# A lower bound that keeps the on-site repulsion, by freezing one spin at a time: the out-of-plane π electrons of formyl cyanide with its C2–H bond stretched to 2.35 Å

Formyl cyanide (C₂HNO, SMILES O=CC#N, with its heavy atoms numbered from the left), with its C2–H bond stretched from 1.11 to 2.35 Å. Bond lengths in Å: O–C2 1.20; C3–N 1.15. We keep 4 electrons in 4 atom-centred combinations of RHF/cc-pVDZ orbitals, and freeze the other 24. They are 1 = p(O), 2 = p(C2), 3 = p(C3), 4 = p(N). Only the Coulomb integrals (pp|qq) are kept, and the mean field of the others is included in h.

H = Σ h_pq E_pq + ½ Σ (pq|rs) (E_pq E_rs − δ_qr E_ps), where E_pq = a†_p↑ a_q↑ + a†_p↓ a_q↓. It is defined by these rounded integrals, in units of 10 millihartree, with h_pq = h_qp and (pq|rs) = (qp|rs) = (rs|pq). Any others are zero.
h11 = −156, h22 = −136, h33 = −133, h44 = −123, h12 = −17, h13 = 2, h14 = −1, h23 = −13, h24 = 3, h34 = −20
(11|11) = 83, (11|22) = 39, (11|33) = 22, (11|44) = 15, (22|22) = 66, (22|33) = 32, (22|44) = 20, (33|33) = 65, (33|44) = 39, (44|44) = 76

Proved bounds are rounded outwards, gaps and percentages come from the printed bounds, and a number after “at most” is rounded up. Means, estimates and other approximate numbers below are rounded one at a time, so a list of them can miss its exact total in the last digit, and one that shows as zero may just be small.

The aim is to bound the lowest energy E of 4 electrons from below, by an argument whose matrices have only one row for each orbital. Write n1 = E_11, T12 = E_12 + E_21 and so on, and |A|² = A†A.

## A trial state

For an upper bound use a Gutzwiller state ψ. Start from the determinant with these molecular orbitals, given as unnormalized combinations of orbitals 1 to 4:
two electrons in each of (50, 21, 1, −4) and (−1, 8, 34, 50)
Expand it in occupations of the original orbitals, and multiply each term by g_p for every doubly occupied p, with g = (0.45, 0.95, 1, 0.45).
Summing exactly over its 36 determinants gives, for the occupations and the main hops,
⟨n1⟩ ≈ 1.30, ⟨n2⟩ ≈ 0.73, ⟨n3⟩ ≈ 0.98, ⟨n4⟩ ≈ 0.99, ⟨T12⟩ ≈ 1.74, ⟨T23⟩ ≈ 0.43, ⟨T34⟩ ≈ 1.81
The one-electron part of H has the mean −624.687 and the repulsion 189.891, both rounded up, so E ≤ −434.79.

## Dropping the fluctuations

Measure the charges from round values near their means, δn = n − (1.3, 0.7, 1, 1), and let W = ½ Σ (pp|qq) δn_p δn_q, summed over all p and q. Then
H − W = −315.795 − 25.3 n1 − 20.1 n2 − 10.5 n3 − 12.5 n4 − 17 T12 + 2 T13 − T14 − 13 T23 + 3 T24 − 20 T34
Call the matrix of this one-electron operator F. Its eigenvalues, rounded down and checked exactly, are −42.32, −31.02, −9.57 and 14.5. The Coulomb matrix (pp|qq) is positive definite, so dropping W and filling the lowest levels gives Onsager's bound, E ≥ −315.795 − 2·42.32 − 2·31.02 = −462.475.

That is about 27.69 below the upper bound, and ⟨W⟩ in ψ accounts for 21.75 of it, because hopping keeps the charges fluctuating:
⟨δn1²⟩ ≈ 0.31, ⟨δn2²⟩ ≈ 0.33, ⟨δn3²⟩ ≈ 0.33, ⟨δn4²⟩ ≈ 0.31

## How much on-site repulsion can be kept

The next argument can handle on-site terms ½ u_p δn_p², so take as much of them out of W as leaves the rest a sum of squares. Then Σ u_p c_p² can't exceed Σ (pp|qq) c_p c_q for any charges c that add up to zero. The tightest limits from moving one charge between two orbitals, along with the tightest for each orbital, are
u1 + u2 ≤ 71, u2 + u3 ≤ 67, u3 + u4 ≤ 63
W is smallest on a pattern of charges near c = (1, −2, 2, −1), which gives the limit u1 + 4 u2 + 4 u3 + u4 ≤ 253.
Each unit of u_p gains about ½ ⟨δn_p²⟩, and the estimates here use unrounded values. Equal values can go up to about 25.0, for an estimated gain of 15.9. By this estimate, it is better to spend where the fluctuation is largest for its coefficient in these limits. Within the limits from every possible c, we maximize a weighted sum of the √(u_p + ū), where ū is the limit for equal values. We try weighting by the fluctuations, and then by how fast each u_p raises the next argument's bound, and keep the u with the higher bound. Tuning numerically gives
u = (37, 24, 19, 37), with an estimated gain of 18.4.
With these values, the rest of W is smallest on a pattern of charges near c = (2, −3, 3, −2), which gives the limit 4 u1 + 9 u2 + 9 u3 + 4 u4 ≤ 687.
The δn add up to zero, so eliminate δn4 from W′ = W − ½ Σ u_p δn_p² and complete the square in each of the others in turn. The weights are about 28, 3.7 and 0.17, all positive, so W′ ≥ 0, and dropping it leaves a Hubbard model.

## Freezing one spin at a time

Let z_p = n_p − 1 and s_pσ = 2 a†_pσ a_pσ − 1, which is ±1. Then ½ u_p z_p² = Δ_p (1 + s_p↑ s_p↓), with Δ = u/4. Following Langer and Mattis, give half of this interaction to each spin. The up electrons then move in a potential ±Δ_p that the down electrons set:
K↑ = Σ M_pq (a†_p↑ a_q↑ − ½ δ_pq), with M_pq = f_pq + δ_pq Δ_p s_p↓,
and likewise for K↓. Off the diagonal, f = F. On it, f_pp = F_pp − u_p z̄_p − μ − v_p, where z̄ = z − δn is roughly the mean of z, and μ is a chemical potential, which is tuned, and usually puts zero between the filled and empty eigenvalues of f, or near a half-filled one. The terms v_p z_p are held back to cancel ones that the squares will produce, so v is adjusted to match those, both before and after the squares are rounded. Take
Δ = (9.25, 6, 4.75, 9.25)
z̄ = (0.3, −0.3, 0, 0)
μ = −20
v = (−4.3, 1.8, 0.3, 0.8)
Then f has the diagonal (−12.1, 5.3, 9.2, 6.7). The constant gains tr F + Σ Δ + ½ Σ u z̄² + μ Σ z, and becomes −315.795 − 68.4 + 29.25 + 2.745 = −352.2. So
H ≥ K↑ + K↓ − 352.2 − 4.3 z1 + 1.8 z2 + 0.3 z3 + 0.8 z4

For two vectors χ and φ, let C = Σ χ_p a_p↑ and B = Σ (Mφ)_p a_p↑. The s_p↓ commute with every a_q↑, so B†B + BB† is just |Mφ|², and the terms with six fermion operators cancel between these two squares:
|wC + B|² + |wC† − B†|² = w² |χ|² + |Mφ|² + w ([C†, B] + [B†, C])
If the χ and φ run over dual bases, the commutators add up to 4K↑. Since s² = 1, |Mφ|² = φ·Qφ + 2 Σ Δ_p φ_p (fφ)_p s_p↓, where Q = f² + Δ². So, dividing by 4w and adding the two spins,
K↑ + K↓ ≥ −Σ (w |χ|² + φ·Qφ/w)/2 − Σ r_p z_p, with r_p = Δ_p Σ φ_p (fφ)_p/w,
where the unlabelled sums run over the basis, and each member has its own w > 0. Call the first sum the cost. The lower triangle of Q, rounded, is
1: 526
2: 87, 531
3: 235, −283, 680
4: −86, 313, −359, 540

## Choosing the basis

The simplest choice makes χ = φ each orbital in turn, with w = √Q_pp. The cost is then about 22.9 + 23.0 + 26.1 + 23.2 = 95.2, which would give about −447.4 if the terms in z still cancelled. That wastes the off-diagonal part of Q. Replacing the basis vector φ⁽ᵏ⁾ by φ⁽ᵏ⁾ − x φ⁽ʲ⁾, and χ⁽ʲ⁾ by χ⁽ʲ⁾ + x χ⁽ᵏ⁾, keeps the bases dual. To second order it is best at x = Q_jk/(w_j (w_j + w_k)), where it gains Q_jk²/(2 w_j w_k (w_j + w_k)). These are the pairs with a Q_jk that is not rounded to zero, or the twelve largest if there are more, worked out from the unrounded Q.

| j, k | x | estimated gain |
| --- | --- | --- |
| 1, 2 | 0.08 | 0.15 |
| 1, 3 | 0.21 | 0.94 |
| 1, 4 | −0.08 | 0.15 |
| 2, 3 | −0.25 | 1.35 |
| 2, 4 | 0.29 | 1.98 |
| 3, 4 | −0.28 | 2.15 |

No basis can bring the cost below the trace of √Q, which is about 88.3. That is reached when Σ w χχᵀ = √Q, so take the χ from completing squares in √Q, which to first order gives the x above. We choose the basis before the last adjustment of v, and so with a Q slightly different from the one shown. The dual vectors φ form a triangular matrix. Round it to one decimal, move entries below its diagonal by 0.1 where that lowers the cost, and drop those that gain almost nothing. The χ are then the exact duals of the φ, and are shown rounded. Each w is near √(φ·Qφ/|χ|²), and each cost (w |χ|² + φ·Qφ/w)/2 is rounded up.

| φ | χ | φ·Qφ | w | cost |
| --- | --- | --- | --- | --- |
| (1, 0, 0, 0) | (1, 0.1, 0.27, −0.124) | 526 | 22 | 24.04 |
| (−0.1, 1, 0, 0) | (0, 1, −0.3, 0.36) | 519 | 21 | 25.17 |
| (−0.3, 0.3, 1, 0) | (0, 0, 1, −0.2) | 449 | 21 | 21.62 |
| (0.1, −0.3, 0.2, 1) | (0, 0, 0, 1) | 310 | 18 | 17.62 |

They give r ≈ (−4.293, 1.748, 0.321, 0.874). Since |z_p| ≤ 1, what is left of Σ (v_p − r_p) z_p is at least −0.16. Hence
E ≥ −352.2 − 24.04 − 25.17 − 21.62 − 17.62 − 0.16 = −440.81
which closes 78% of the gap between Onsager's bound and the upper bound.

## Where the slack is

The lower bound is at most 6.02 below the upper bound. Evaluating each nonnegative part in ψ shows where that slack lies.

| part | slack |
| --- | --- |
| W′, the repulsion that was dropped | 3.32 |
| the squares of the first row | 0.71 |
| the squares of the second row | 0.59 |
| the squares of the third row | 0.80 |
| the squares of the fourth row | 0.43 |
| rounding, and the leftover terms in z | 0.16 |
| rounding of the total and of the rows above | 0.01 |

## Result

So −440.81 ≤ E ≤ −434.79 is proved for this Hamiltonian. The window is 6.02 wide (about 60 millihartree). Diagonalizing in floating point gives E ≈ −434.93, which isn't part of the proof.